A Delsarte–Yudin test of the tensor product of simplices with 6 and 6 vertices with all antipodes as a ground state of exp(−r²) on S²⁴

N = 72 classical particles lie on the unit sphere in ℝ²⁵, and r is the chord between two. The energy E sums exp(−r²) over all 2556 pairs, and E₀ is its minimum. The candidate is the tensor products of unit vectors to the vertices of regular simplices of 6 and 6 points, together with their negatives.

Bounds are rounded outwards (lower ones down, upper ones up). Unlike other decimals, differences from a bound (also as percentages) use its printed value.

Inner products multiply. Changing a factor contributes −1/5 and −1/5 respectively, in 5 and 5 ways. The negatives repeat each count with the opposite sign.

With t = x·y = 1 − r²/2, a pair has f(t) = exp(2t − 2). The zonal polynomials of S²⁴ are P₁ = t, P₂ = (25t² − 1)/24, P₃ = (9t³ − t)/8, P₄ = (261t⁴ − 54t² + 1)/208, … Decimals are calculated from unrounded values, and then rounded.
t | partners n | f | P₂ | P₃ | P₄
−1 | 1 | 0.01831564 | 1 | −1 | 1
−1/5 | 10 | 0.09071795 | 0 | 2/125 | −29/8125
−1/25 | 25 | 0.1249302 | −1/25 | 77/15625 | 1717/390625
1/25 | 25 | 0.146607 | −1/25 | −77/15625 | 1717/390625
1/5 | 10 | 0.2018965 | 0 | −2/125 | −29/8125
So E/N = ½ Σ n f = 4.866445. The candidate's structure factors S_k = 1 + Σ n P_k are S₁ = 0, S₂ = 0, S₃ = 0, S₄ = 436392/203125, so it's a 3-design. Any configuration's S_k are sums of squares, and for h = Σ c_k P_k,
2E/N = 72c₀ − h(1) + Σ n (f − h) + Σ_(k≥1) c_k S_k.
A bound needs h ≤ f and c₁, c₂, … ≥ 0.

In an ideal 3-design, the 71 partners would have Σt = −1, Σt² = 47/25, Σt³ = −1. Gauss quadrature puts them at the roots of 575t² + 300t − 11, that is at −0.5561, 0.0344, with weights 5.83, 65.17. Let h touch f nearby. The divided differences of f at −5/9, −5/9, 1/20, 1/20 are
order 0: 0.04455143, 0.04455143, 0.1495686, 0.1495686
order 1: 0.08910285, 0.1734229, 0.2991372
order 2: 0.1392441, 0.2076017
order 3: 0.1128841
Newton's products expand as
t + 5/9 = 5/9 + P₁
(t + 5/9)² = 706/2025 + (10/9) P₁ + (24/25) P₂
(t + 5/9)²(t − 1/20) = 547/20250 + (59/162) P₁ + (382/375) P₂ + (8/9) P₃
So h = 0.1456486 + 0.2849306 P₁ + 0.2486656 P₂ + 0.1003414 P₃. The slack f − h = (t + 5/9)²(t − 1/20)² f⁽⁴⁾(ξ)/24 is nonnegative, like every derivative of f. Hence E₀/N ≥ (72c₀ − h(1))/2 ≈ (72 × 0.1456486 − 0.7795862)/2, and
4.8535 ≤ E₀/N ≤ 4.8665.

These bounds differ by 0.0130, which is 3.9% of the 0.337 saved over random positions. Of the slack, 36.0% comes from t = −1, 17.5% from t = −1/5, 12.7% from t = −1/25, 0.2% from t = 1/25 and 33.6% from t = 1/5. The candidate is not a ground state: numerical descent reaches a verified E/N ≤ 4.8633, which is below the candidate's E/N by 0.00315, or 24% of the gap. So 4.8535 ≤ E₀/N ≤ 4.8633.

Lower degrees give 4.67 (degree 1, contacts at −0.014) and 4.814 (degree 2, contacts at −1, 0.013).